The dipole polarizability of a state bound exactly at threshold, in three dimensions

One particle moves in the 3D continuum with H = −½∇² + V and V = (120r² − 24)/(1 + r²)². The positive function ψ = (1 + r²)⁻⁸ solves Hψ = Eψ with E = 0, and so is the ground state. For W = r cos θ, bound α = 2⟨Wψ|(H − E)⁻¹|Wψ⟩/⟨ψ|ψ⟩ from both sides, using only averages in ψ. Bounds are rounded outwards. Widths are taken from the printed bounds; other table entries, intermediate steps and diagnostics use unrounded values.

As an exception, percentages come from the printed numbers.

The density ψ² has ⟨r²⟩ = 1/9 and ⟨r⁴⟩ = 1/45. With u = rψ′/ψ, ⟨u²⟩ = 60/17, ⟨u²r²⟩ = 140/153 and ⟨u²r⁴⟩ = 28/85, and by parts ⟨2urᵏ⟩ = −(k + 3)⟨rᵏ⟩. The angular factor Y = cos θ has mean square 1/3, and −r²∇²Y = 2Y.

For a trial response Fψ, the energy above E is ½⟨|∇F|²⟩, so Hylleraas's principle reads α ≥ ⟨4FW − |∇F|²⟩. With F = f(r)Y this is (1/3)⟨4fr − f′² − 2f²/r²⟩. The best multiple of r gives Kirkwood's α ≥ (1/3)×(2/9)²/3 = 4/729 ≈ 0.005486. Adding r³ gives the matrix [3, 5/9; 5/9, 11/45] and source v = (2/9, 2/45), so f = 3r/43 + r³/43 and α ≥ (1/3)×(32/1935) = 32/5805 ≈ 0.0055124.

From above, take any flow J that carries the induced charge, −∇·(ψ²J) = 2ψ²W. Then ⟨4FW − |∇F|²⟩ = ⟨|J|² − |J − ∇F|²⟩, so α ≤ ⟨|J|²⟩ (Thomson's principle), with no need for a gap. For J = aY r̂ + br∇Y, any a(r) fixes 2b = 2r² + ra′ + (2 + 2u)a, and α ≤ (1/3)⟨a² + 2b²⟩. A purely angular flow gives α ≤ (2/3)⟨r⁴⟩ = 2/135 ≈ 0.01482. For a = c, the bound is (1/6)[4/45 − 2×(2/3)c + Bc²], with B = 4×(60/17) − 6 = 138/17. At c = 17/207 it is α ≤ 53/9315 ≈ 0.005690. Two terms have B = [138/17, 220/153; 220/153, 362/765] and the source 3v, so a = 3/43 + 3r²/43 and α ≤ 32/5805 ≈ 0.0055125.

With n terms on each side (powers 1, 3, 5, 7, … in f, and one lower in a):
n | ms | α ≥ | α ≤ | width/α
1 | 0.5 | 0.00548 | 0.00569 | 3.8%
2 | 1 | 32/5805 | 32/5805 | 0

The bounds meet, so J = ∇F and α is exact. Kirkwood's value, 4/729, is 0.46% too low. The continuum starts at E itself, so no bound that divides by a gap applies.